Squares of differential operators for a quartic dispersion

(a) On the line, with p = −i d/dx, let H = p⁴ + (1/2)px²p + 4p² + 3x². Enclose E₀, the infimum of ⟨H⟩.
(b) As in (a), with H = p⁴ + px²p + 4p² + 3x².
(c) As in (a), with H = p⁴ + 2px²p + 4p² + 3x².

Bounds are rounded outwards (lower ones down, upper ones up). Gaps and percentages come from the rounded numbers as printed.

(a) H is real, so take ψ real. Products are reduced by parts: ∫fψψ′ = −½∫f′ψ², ∫fψ′ψ″ = −½∫f′ψ′² and ∫fψψ″ = ∫(½f″ψ² − fψ′²).

The squares
  ‖ψ″ + (2/3)ψ‖² = ⟨p⁴ − (4/3)p² + 4/9⟩
  (1/2)‖xψ′‖² = ⟨(1/2)px²p⟩
  (16/3)‖ψ′ + (3/4)xψ‖² = ⟨(16/3)p² + 3x² − 4⟩
add up to ⟨H − 32/9⟩, so E₀ ≥ 32/9 > 3.555.

Mixing xψ′ into the squares does better:
  ‖ψ″ + (2/3)xψ′ + (2/3)ψ‖² = ⟨p⁴ + (4/9)px²p − 2p²⟩
  (1/18)‖xψ′ + ψ‖² = ⟨(1/18)px²p⟩
  6‖ψ′ + (25/36)xψ‖² = ⟨6p² + (625/216)x² − 25/6⟩
  (23/216)‖xψ‖² = ⟨(23/216)x²⟩
These add up to ⟨H − 25/6⟩, so E₀ ≥ 25/6 > 4.166.

The state e^(−x²/3) has ⟨p⁴⟩ = 1/3, ⟨px²p⟩ = 3/4, ⟨p²⟩ = 1/3 and ⟨x²⟩ = 3/4, so E₀ ≤ 1/3 + 3/8 + 4/3 + 9/4 = 103/24 < 4.292.

So 4.166 ≤ E₀ ≤ 4.292, a gap of 3.1% of the height above the least value of H's Weyl symbol (4.04). Numerically (uncertified) E₀ ≈ 4.2853. On the same scale the lower bounds 3.555 and 4.166 miss it by 18% and 3.0%, and the upper by 0.17%.

(b) The squares
  ‖ψ″ + (2/3)ψ‖² = ⟨p⁴ − (4/3)p² + 4/9⟩
  ‖xψ′‖² = ⟨px²p⟩
  (16/3)‖ψ′ + (3/4)xψ‖² = ⟨(16/3)p² + 3x² − 4⟩
add up to ⟨H − 32/9⟩, so E₀ ≥ 32/9 > 3.555.

Mixing xψ′ into the squares does better:
  ‖ψ″ + xψ′ + ψ‖² = ⟨p⁴ + px²p − 3p²⟩
  7‖ψ′ + (9/14)xψ‖² = ⟨7p² + (81/28)x² − 9/2⟩
  (3/28)‖xψ‖² = ⟨(3/28)x²⟩
These add up to ⟨H − 9/2⟩, so E₀ ≥ 9/2 = 4.5.

The state e^(−x²/3) has ⟨p⁴⟩ = 1/3, ⟨px²p⟩ = 3/4, ⟨p²⟩ = 1/3 and ⟨x²⟩ = 3/4, so E₀ ≤ 1/3 + 3/4 + 4/3 + 9/4 = 14/3 < 4.667.

So 4.500 ≤ E₀ ≤ 4.667, a gap of 4.0% of the height above the least value of H's Weyl symbol (4.15). Numerically (uncertified) E₀ ≈ 4.6527. On the same scale the lower bounds 3.555 and 4.500 miss it by 26% and 3.7%, and the upper by 0.34%.

(c) The squares
  ‖ψ″ + (2/3)ψ‖² = ⟨p⁴ − (4/3)p² + 4/9⟩
  2‖xψ′‖² = ⟨2px²p⟩
  (16/3)‖ψ′ + (3/4)xψ‖² = ⟨(16/3)p² + 3x² − 4⟩
add up to ⟨H − 32/9⟩, so E₀ ≥ 32/9 > 3.55.

Mixing xψ′ into the squares does better:
  ‖ψ″ + (4/3)xψ′ + ψ‖² = ⟨p⁴ + (16/9)px²p − (10/3)p² − 1/3⟩
  (2/9)‖xψ′ + (3/4)ψ‖² = ⟨(2/9)px²p − 1/24⟩
  (22/3)‖ψ′ + (7/11)xψ‖² = ⟨(22/3)p² + (98/33)x² − 14/3⟩
  (1/33)‖xψ‖² = ⟨(1/33)x²⟩
These add up to ⟨H − 121/24⟩, so E₀ ≥ 121/24 > 5.04.

The state e^(−x²/3) has ⟨p⁴⟩ = 1/3, ⟨px²p⟩ = 3/4, ⟨p²⟩ = 1/3 and ⟨x²⟩ = 3/4, so E₀ ≤ 1/3 + 3/2 + 4/3 + 9/4 = 65/12 < 5.42.

So 5.04 ≤ E₀ ≤ 5.42, a gap of 8.7% of the height above the least value of H's Weyl symbol (4.35). Numerically (uncertified) E₀ ≈ 5.353. On the same scale the lower bounds 3.55 and 5.04 miss it by 41% and 7.2%, and the upper by 1.5%.